Half molecule, half atom: a lower bound for masses 1, 1 and 0.1 and charges −1, −1 and 2

In the 3D continuum (ħ = 1), three particles with masses 1, 1 and 0.1 and charges −1, −1 and 2 have
H = p₁²/2 + p₂²/2 + 5p₃² + 1/r₁₂ − 2/r₁₃ − 2/r₂₃.
E is the bottom of the spectrum at zero total momentum, with no exchange symmetry imposed.

Final and intermediate bounds are rounded outwards (lower ones down, upper ones up), with their coefficients and those of P rounded in the safe direction. Gaps come from the printed bounds.

1. The split. H is the sum of a molecule with 1 and 2 fixed and an atom with 3 fixed, so E is at least the sum of their lowest energies:
H′ = 5p₃² + 1.8(0.55/r₁₂ − 1/r₁₃ − 1/r₂₃),
H″ = p₁²/2 + p₂²/2 + 1/(100r₁₂) − 1/(5r₁₃) − 1/(5r₂₃).
By scaling, H′ is at least 0.1·1.8² times the least value of ε + 0.55/R, where ε is the lowest level of h = −∇²/2 − 1/r₁ − 1/r₂ with centres R apart.

2. The molecule at a few distances. Put ξ = (r₁ + r₂)/R, η = (r₂ − r₁)/R, x = η² and ψ = (ξ + c)^σ·e^(−pξ)P(x), with σ = 2R/(2p) − 1. Then hψ/ψ + 2p²/R² = (GP/P − f)/(2r₁r₂), where y = 1/(ξ + c),
f = σ[2pc + σ + 1 − 2(p(c² − 1) + cσ)y + (σ − 1)(c² − 1)y²] and GP = (1 − x)(p²P − 2P′ − 4xP″) + 4xP′.
By Barta's inequality, P > 0 and GP ≥ P·max f prove that h is at least −2p²/R². P comes from the power series, and a polynomial is nonnegative on [0, 1] if its coefficients' running sums are.
R = 0.84, p = 0.738: σ = 1.68/1.476 − 1 ≈ 0.13821, and c = 0.93 gives f ≤ 0.3471 − 0.0079y + 0.0161y² ≤ 0.3474 for 0 < y ≤ 1/1.93. P = 1 + 0.098x has GP − 0.3474P = 0.001244 + 0.062685912x − 0.053375112x² ≥ 0. So R²ε ≥ −1.089288.
R = 1.5, p = 1.19: σ = 3/2.38 − 1 ≈ 0.26050, and c = 0.9 gives f ≤ 0.887 − 0.004y + 0.037y² ≤ 0.896 for 0 < y ≤ 1/1.9. P = 1 + 0.26x + 0.02x² has GP − 0.896P = 0.0001 + 0.039126x + 0.042216x² − 0.028322x³ ≥ 0. So R²ε ≥ −2.8322.
R = 2.8, p = 1.93: σ = 5.6/3.86 − 1 ≈ 0.45078, and c = 0.9 gives f ≤ 2.220 − 0.035y + 0.048y² ≤ 2.22 for 0 < y ≤ 1/1.9. P = 1 + 0.752x + 0.159x² has GP − 2.22P = 0.0009 + 0.0107848x + 0.6181543x² − 0.5922591x³ ≥ 0. So R²ε ≥ −7.4498.

3. Between them. R²ε is concave, since in units of R the operator R²h is linear in R. So it lies above its chords, and for U = ε + 0.55/R:
R ≤ 0.52: the united atom gives R²ε ≥ −2R², and U ≥ −0.943.
0.52 to 0.84: R²ε ≥ 0.351 − 1.715R, so U ≥ 0.351/R² − 1.165/R ≥ −0.967, with the minimum at R ≈ 0.603.
0.84 to 1.5: R²ε ≥ 1.129 − 2.641R, so U ≥ 1.129/R² − 2.091/R ≥ −0.969, with the minimum at R ≈ 1.08.
1.5 to 2.8: R²ε ≥ 2.495 − 3.552R, so U ≥ 2.495/R² − 3.002/R ≥ −0.904, with the minimum at R ≈ 1.66.
R ≥ 2.8: ε rises with R (Lieb and Simon), so U ≥ −7.4498/2.8² ≥ −0.951.
So H′ ≥ −0.1·1.8²·0.969 ≥ −0.3140.

4. The atom. Without 1/(100r₁₂) the ground state is exp(−r₁₃/5 − r₂₃/5), at −0.02 − 0.02 = −0.04, and the next level is 0.015 higher. The bare ground state has ⟨r₁₂⟩ = 35/(16·0.2) = 175/16, so by Cauchy–Schwarz 1/(100r₁₂) is at least 0.01/(175/16) times its projector. That lifts this one state and leaves the next level where it is.
H″ ≥ −0.04 + min(0.01/(175/16), 0.015) = −171/4375 ≥ −0.0391. Together, E ≥ −0.3140 − 0.0391 = −0.3531.

5. Bazley's bound on the whole of H. With p₃² dropped, the bare state exp(−2r₁₃ − 2r₂₃) has ⟨r₁₂⟩ = 35/32, and the same projection gives E ≥ −4 + min(1/(35/32), 3/2) = −108/35 ≥ −3.0858.

6. A trial state. Any state's mean energy bounds E from above. Put r₁₂ = x + y, r₁₃ = x + z, r₂₃ = y + z, with volume r₁₂r₁₃r₂₃ dx dy dz. For the weight exp(−αx − βy − γz), let Π = αβγ. In units of 1/Π³, the overlap (the integral of 1) is 2(α + β + γ)(αβ + αγ + βγ) − 4Π, and the integral of 1/r₁₂ is 2α²β² + (α + β + γ)Π. By parts, ψ = e^(−F) has ⟨p²⟩ = ⟨∇²F⟩/2. Between two exponentials with exponents a, b and a′, b′ at a particle, its p² gives (a + b)(a′ + b′) − (ab′ + a′b)(1 − cos θ), with θ the angle there, and the integral of 1 − cos θ₁ is 4α²(β + γ). Take ψ = φ + χ, with φ = exp(−r₁₂ − r₁₃ − 3r₂₃) and χ = exp(−r₁₂ − 3r₁₃ − r₂₃).
φ² has (α, β, γ) = (4, 8, 8), Π = 256 and overlap 2·20·128 − 4·256 = 4096. 1/r₁₂ gives 2·32² + 5120 = 7168, 1/r₁₃ gives 2·32² + 5120 = 7168 and 1/r₂₃ gives 2·64² + 5120 = 13312.
Then p₁² gives 7168 + 7168 = 14336, p₂² gives 7168 + 3·13312 = 47104 and p₃² gives 7168 + 3·13312 = 47104. The kinetic energy is (1/2)·14336 + (1/2)·47104 + 5·47104 = 266240 and the net attraction is −7168 + 2·7168 + 2·13312 = 33792.
φχ has (α, β, γ) = (6, 6, 8), Π = 288 and overlap 2·20·132 − 4·288 = 4128. 1/r₁₂ gives 2·36² + 5760 = 8352, 1/r₁₃ gives 2·48² + 5760 = 10368 and 1/r₂₃ gives 2·48² + 5760 = 10368. The three 1 − cos θ give 2016, 2016 and 3072.
Then p₁² gives 8·4128 − 4·2016 = 24960, p₂² gives 8·4128 − 4·2016 = 24960 and p₃² gives 16·4128 − 10·3072 = 35328. The kinetic energy is (1/2)·24960 + (1/2)·24960 + 5·35328 = 201600 and the net attraction is −8352 + 2·10368 + 2·10368 = 33120.
χ² mirrors φ², so φχ counts with the relative weight (8/9)³ = 512/729. The sums are about 6995.23 for the norm, 407830 for the kinetic energy and 57053.2 for the attraction.
Multiplying the exponents by λ gives ⟨H⟩ ≤ 58.302λ² − 8.1560λ. At λ ≈ 0.06995, E ≤ −8.1560²/(4·58.302) ≤ −0.2852.

Result: −0.3531 ≤ E ≤ −0.2852. Relative to the trial state's total binding, 0.2852, the gaps are 23.8% (molecule plus atom) and 982% (Bazley). A large basis gives −0.3003 (uncertified), 0.0528 above the lower bound and 0.0151 below the upper.

Second case. Three particles with masses 1, 1 and 0.1 and charges −1, −1 and 4 have
H = p₁²/2 + p₂²/2 + 5p₃² + 1/r₁₂ − 4/r₁₃ − 4/r₂₃.

1. The split.
H′ = 5p₃² + 3.44(0.25/r₁₂ − 1/r₁₃ − 1/r₂₃),
H″ = p₁²/2 + p₂²/2 + 0.14/r₁₂ − 0.56/r₁₃ − 0.56/r₂₃.
By scaling, H′ is at least 0.1·3.44² times the least value of ε + 0.25/R, where ε is the lowest level of h = −∇²/2 − 1/r₁ − 1/r₂ with centres R apart.

2. The molecule at a few distances.
R = 0.51, p = 0.475: σ = 1.02/0.95 − 1 ≈ 0.073684, and c = 0.95 gives f ≤ 0.1457 − 0.0034y + 0.0067y² ≤ 0.1458 for 0 < y ≤ 1/1.95. P = 1 + 0.039x has GP − 0.1458P = 0.001825 + 0.011488175x − 0.008799375x² ≥ 0. So R²ε ≥ −0.45125.
R = 0.87, p = 0.76: σ = 1.74/1.52 − 1 ≈ 0.14474, and c = 0.93 gives f ≤ 0.3703 − 0.0092y + 0.0168y² ≤ 0.3703 for 0 < y ≤ 1/1.93. P = 1 + 0.103x has GP − 0.3703P = 0.0013 + 0.0617519x − 0.0594928x² ≥ 0. So R²ε ≥ −1.1552.
R = 1.4, p = 1.14: σ = 2.8/2.28 − 1 ≈ 0.22807, and c = 0.9 gives f ≤ 0.749 + 0.006y + 0.034y² ≤ 0.762 for 0 < y ≤ 1/1.9. P = 1 + 0.26x has GP − 0.762P = 0.0176 + 0.400176x − 0.337896x² ≥ 0. So R²ε ≥ −2.5992.

3. Between them. R²ε is concave, since in units of R the operator R²h is linear in R. So it lies above its chords, and for U = ε + 0.25/R:
R ≤ 0.37: the united atom gives R²ε ≥ −2R², and U ≥ −1.325.
0.37 to 0.51: R²ε ≥ 0.195 − 1.268R, so U ≥ 0.195/R² − 1.018/R ≥ −1.329, with the minimum at R ≈ 0.383.
0.51 to 0.87: R²ε ≥ 0.546 − 1.956R, so U ≥ 0.546/R² − 1.706/R ≥ −1.333, with the minimum at R ≈ 0.640.
0.87 to 1.4: R²ε ≥ 1.215 − 2.725R, so U ≥ 1.215/R² − 2.475/R ≥ −1.261, with the minimum at R ≈ 0.982.
R ≥ 1.4: ε rises with R (Lieb and Simon), so U ≥ −2.5992/1.4² ≥ −1.327.
So H′ ≥ −0.1·3.44²·1.333 ≥ −1.578.

4. The atom. Without 0.14/r₁₂ the ground state is exp(−0.56r₁₃ − 0.56r₂₃), at −0.1568 − 0.1568 = −0.3136, and the next level is 0.1176 higher. The bare ground state has ⟨r₁₂⟩ = 35/(16·0.56) = 125/32, so by Cauchy–Schwarz 0.14/r₁₂ is at least 0.14/(125/32) times its projector.
H″ ≥ −0.3136 + min(0.14/(125/32), 0.1176) ≥ −0.278. Together, E ≥ −1.578 − 0.278 = −1.856.

5. Bazley's bound on the whole of H. With p₃² dropped, the bare state exp(−4r₁₃ − 4r₂₃) has ⟨r₁₂⟩ = 35/64, and the same projection gives E ≥ −16 + min(1/(35/64), 6) = −496/35 ≥ −14.172.

6. A trial state. Take ψ = φ + χ, with φ = exp(−2r₁₂ − r₁₃ − 3r₂₃) and χ = exp(−2r₁₂ − 3r₁₃ − r₂₃).
φ² has (α, β, γ) = (6, 10, 8), Π = 480 and overlap 2·24·188 − 4·480 = 7104. 1/r₁₂ gives 2·60² + 11520 = 18720, 1/r₁₃ gives 2·48² + 11520 = 16128 and 1/r₂₃ gives 2·80² + 11520 = 24320.
Then p₁² gives 2·18720 + 16128 = 53568, p₂² gives 2·18720 + 3·24320 = 110400 and p₃² gives 16128 + 3·24320 = 89088. The kinetic energy is (1/2)·53568 + (1/2)·110400 + 5·89088 = 527424 and the net attraction is −18720 + 4·16128 + 4·24320 = 143072.
φχ has (α, β, γ) = (8, 8, 8), Π = 512 and overlap 2·24·192 − 4·512 = 7168. 1/r₁₂ gives 2·64² + 12288 = 20480, 1/r₁₃ gives 2·64² + 12288 = 20480 and 1/r₂₃ gives 2·64² + 12288 = 20480. The three 1 − cos θ give 4096, 4096 and 4096.
Then p₁² gives 15·7168 − 8·4096 = 74752, p₂² gives 15·7168 − 8·4096 = 74752 and p₃² gives 16·7168 − 10·4096 = 73728. The kinetic energy is (1/2)·74752 + (1/2)·74752 + 5·73728 = 443392 and the net attraction is −20480 + 4·20480 + 4·20480 = 143360.
χ² mirrors φ², so φχ counts with the relative weight (15/16)³ ≈ 0.82397461. The sums are about 13010.3 for the norm, 892768 for the kinetic energy and 261197 for the attraction.
Multiplying the exponents by λ gives ⟨H⟩ ≤ 68.621λ² − 20.076λ. At λ ≈ 0.1463, E ≤ −20.076²/(4·68.621) ≤ −1.468.

Result: −1.856 ≤ E ≤ −1.468. Relative to the trial state's total binding, 1.468, the gaps are 26.4% (molecule plus atom) and 865% (Bazley). A large basis gives −1.517 (uncertified).